The best order of 6 unequal ions in a quartic well

6 classical particles move on the x axis: 1 of kind A (charge q = 1, trap energy 0.25x⁴), 2 of kind B (charge q = 2, trap energy 0.5x⁴), 2 of kind C (charge q = 4, trap energy x⁴) and 1 of kind D (charge q = 9, trap energy 2.25x⁴). A pair at distance r adds qq′/r. Find the order in the ground state, and enclose its energy E₀.

Bounds, including the cost of other orders, are rounded outwards (lower ones down, upper ones up), and the closest rival's energy down and its slack up. Percentages come from the printed bounds.

In a fixed order each pair energy is convex in x′ − x, so it lies above its tangent at trial positions, a constant force qq′/r². The particles then decouple. With G the net force on one from the others, minimizing qx⁴/4 − Gx gives E ≥ E_trial − Σ [qx⁴/4 − Gx + ¾(G⁴/q)^(1/3)] for that whole order. Take ADBCCB at −2.27, −1.336, −0.257, 0.542, 1.446, 2.171. For each later particle, a row gives the distance, the pair energy and the force on that particle.
A₁ | 0.934, 9.63597, 10.3169 | 2.013, 0.99354, 0.4936 | 2.812, 1.42248, 0.5059 | 3.716, 1.07643, 0.2897 | 4.441, 0.45035, 0.1014
D₂ | 1.079, 16.68211, 15.4607 | 1.878, 19.16933, 10.2073 | 2.782, 12.94033, 4.6514 | 3.507, 5.13259, 1.4635
B₃ | 0.799, 10.01252, 12.5313 | 1.703, 4.69759, 2.7584 | 2.428, 1.64745, 0.6785
C₄ | 0.904, 17.69912, 19.5787 | 1.629, 4.91099, 3.0147
C₅ | 0.725, 11.03448, 15.22
particle | G | qx³ | slack
A₁ | −11.7075 | −11.6971 | 3.51×10⁻⁶
D₂ | −21.466 | −21.4616 | 2.02×10⁻⁷
B₃ | −0.0139 | −0.0339 | 0.000598
C₄ | 0.6511 | 0.6369 | 2.85×10⁻⁵
C₅ | 12.0582 | 12.0939 | 2.54×10⁻⁵
B₆ | 20.4781 | 20.4649 | 3.08×10⁻⁶
The rows' pair energies sum to 13.57877 + 53.92436 + 16.35756 + 22.61011 + 11.03448, and the trap adds 29.37399. The minimum for ADBCCB is therefore in [146.87861, 146.87927].

trial for ADBCCB | lower | upper | gap/E₀
equal spacing 0.9 from −2.25, matched to the equilibrium | 127 | 149 | 15%
equilibrium rounded to 0.1 | 143.0 | 147.3 | 2.9%
equilibrium rounded to 0.01 | 146.855 | 146.882 | 0.018%
equilibrium rounded to 0.001 | 146.87861 | 146.87927 | 0.00045%

The closest rival, ADBBCC, taken at −2.276, −1.346, −0.293, 0.315, 1.057, 1.935, has the unbalanced forces −0.008, 0.016, −0.029, 0.001, 0.035, 0.005, so it can't go below its energy less its slack, 146.9008 − 0.0008 = 146.9. Certifying all 90 orders (up to reflection) at their equilibria, in interval arithmetic, took 0.1 s. The table has the lowest 14 and the highest two.
rank | order | spacings | E, at least
1 | ADBCCB | 0.93, 1.08, 0.80, 0.90, 0.73 | 146.87925
2 | ADBBCC | 0.93, 1.05, 0.61, 0.74, 0.88 | 146.9008
3 | ACCBBD | 0.64, 0.87, 0.75, 0.60, 1.03 | 147.052
4 | ADBCBC | 0.93, 1.07, 0.79, 0.72, 0.70 | 147.277
5 | BCCBAD | 0.72, 0.89, 0.76, 0.50, 0.89 | 147.287
6 | BCCABD | 0.72, 0.88, 0.63, 0.49, 1.03 | 147.360
7 | ADCBCB | 0.93, 1.29, 0.77, 0.72, 0.72 | 147.370
8 | ACCBDB | 0.65, 0.89, 0.80, 1.10, 1.02 | 147.383
9 | ACBCBD | 0.64, 0.70, 0.73, 0.78, 1.05 | 147.385
10 | CCBBAD | 0.87, 0.72, 0.58, 0.48, 0.87 | 147.455
11 | BCBCAD | 0.72, 0.71, 0.75, 0.66, 0.91 | 147.506
12 | BCACBD | 0.71, 0.59, 0.61, 0.78, 1.04 | 147.559
13 | ABCCBD | 0.48, 0.69, 0.91, 0.79, 1.05 | 147.581
14 | BDABCC | 1.01, 0.92, 0.51, 0.75, 0.88 | 147.586
89 | BACDBC | 0.46, 0.59, 1.29, 1.05, 0.73 | 151.32
90 | BABDCC | 0.45, 0.44, 1.00, 1.33, 0.91 | 151.32
The first equilibrium's energy is at most 146.87926. So 146.87925 ≤ E₀ ≤ 146.87926, and the ground state is ADBCCB. Any inequivalent order costs at least 0.021 more, about 0.014% of E₀.